Bounds from concavity in the ionic Hubbard model on a chain with four-rings, hexagons and five sites per cell at n = 6/5

Spin-½ electrons move on an infinite one-dimensional lattice with sites A, B, C, D and E in each cell. Each cell's bonds, with the far end's cell offset in brackets, are of three types:
  α: A–D, A–D(1)
  β: B–E, C–E, C–E(1), E–B(1)
  γ: D–E
Coordination numbers are 2 for A, B and C, 3 for D, and 5 for E.

  H = −Σ_bonds t T_ij + Σ_sites [U d_i + ε n_i],

with T_ij = Σ_σ (c†_iσ c_jσ + h.c.), n_i = n_i↑ + n_i↓ and d_i = n_i↑ n_i↓. Here t = 1 and U = 10; ε = 1 on A and E; ε = −1 on B, C and D. There are n = 6/5 electrons per site, or 6 per cell, and e is the ground-state energy per site. What do energy bounds at other values of U prove about w = ⟨∂H/∂U⟩ per site, in any ground state at U = 10?

Bounds on e and w are rounded outwards (lower ones down, upper ones up). Gaps come from the printed numbers.

Here w = 0.2⟨d_i on A⟩ + 0.4⟨d_i on B and C⟩ + 0.2⟨d_i on D⟩ + 0.2⟨d_i on E⟩, averaged over equivalent terms. The ground state at U = 10 is a trial state at any other U, so e(U) ≤ e(10) + (U − 10)w. A lower bound at a larger U therefore limits w from below, and one at a smaller U from above.

Lower bounds come from Anderson's argument. In a symmetry-averaged state equivalent terms have equal means, so one cell of H − μ Σ n_i has the same mean as any cluster operator h with the same total coefficient for each type of term. That mean is at least the lowest level of h over all particle numbers. The equivalent sites are B ~ C. The coefficients are optimized on the sites A0 C0 D0 E0, and then on A0 C0 D0 E0 A1 B1 D1 E1, there with T_ij and S_i·S_j allowed on further pairs (S_i the spin at i), in 10 s a point. Sites are named by position, so B1 is site B of cell 1. Upper bounds are from matrix-product states of bond dimension up to 56. The gap between the two is given relative to the energy that the upper bound gains over uncorrelated sites, filled at random so as to minimize just the on-site terms.

At U = 10, with sites numbered from 1 as listed, the coefficients on four sites, at μ = 8.83, round to
  h = −2 T_13 − 4 T_24 − T_34 + 10 d_1 + 20 d_2 + 10 d_3 + 10 d_4 − 7.83 n_1 − 19.66 n_2 − 9.83 n_3 − 7.83 n_4.
With 0, 1, 2, … electrons the lowest levels are about 0.00, −20.89, −32.54, −42.61, −50.583, −50.587, −49.31, −45.81, −40.30. The proved minimum gives e ≥ [−50.5870 + 8.83 × 6]/5 ≥ 0.478.

At U = 20, the coefficients on four sites, at μ = 17.993, round to
  h = −2 T_13 − 4 T_24 − T_34 + 20 d_1 + 40 d_2 + 20 d_3 + 20 d_4 − 16.993 n_1 − 37.986 n_2 − 18.993 n_3 − 16.993 n_4.
The levels are about 0.00, −38.72, −59.30, −77.62, −94.040, −94.039, −92.87, −88.60, −81.93. The proved minimum gives e ≥ [−94.0397 + 17.993 × 6]/5 ≥ 2.783.

The table's other lower bounds, including all those on 8 sites, come from separate certificates that are not shown. Unless stated otherwise, what follows uses the better lower bound in each row.
U | lower bound, 4 sites | lower bound, 8 sites | upper bound | uncorrelated sites | gap
0 | −2.618 | −2.066 | – | – | –
2.5 | −1.685 | −1.079 | – | – | –
5 | −0.883 | −0.301 | −0.147 | 0.600 | 21%
7.5 | −0.172 | 0.348 | – | – | –
10 | 0.478 | 0.937 | 1.058 | 1.600 | 22%
15 | 1.671 | 2.032 | – | – | –
20 | 2.783 | 3.083 | 3.176 | 3.600 | 22%
30 | 4.904 | 5.136 | – | – | –
40 | 6.966 | 7.160 | – | – | –

The chords from U = 10 are:
  to 0: w ≤ (1.058 + 2.066)/10 ≤ 0.313
  to 2.5: w ≤ (1.058 + 1.079)/7.5 ≤ 0.285
  to 5: w ≤ (1.058 + 0.301)/5 ≤ 0.272
  to 7.5: w ≤ (1.058 − 0.348)/2.5 ≤ 0.284
  to 15: w ≥ (2.032 − 1.058)/5 ≥ 0.194
  to 20: w ≥ (3.083 − 1.058)/10 ≥ 0.202
  to 30: w ≥ (5.136 − 1.058)/20 ≥ 0.203
  to 40: w ≥ (7.160 − 1.058)/30 ≥ 0.203
So 0.203 ≤ w ≤ 0.272, from U = 30 and 5. The trial state has 0.221 (uncertified). With four sites the range is 0.196 to 0.366. The short chord to 15 is not the best, and over so small a step the gap 0.121 amounts to 0.024 in w.

At U = 5 the best chords go to 15 and 2.5: w ≥ (2.032 + 0.147)/10 ≥ 0.217 and w ≤ (−0.147 + 1.079)/2.5 ≤ 0.373, against 0.276 in the trial state.
At U = 20 the best chords go to 40 and 10: w ≥ (7.160 − 3.176)/20 ≥ 0.199 and w ≤ (3.176 − 0.937)/10 ≤ 0.224, against 0.205 in the trial state.
These two ranges overlap, so they do not prove that w changes at all. Concavity also fills in the table: e(12.5) is at least the average of 0.937 and 2.032, so at least 1.484, and at most 1.058 + 2.5 × (0.272) ≤ 1.738.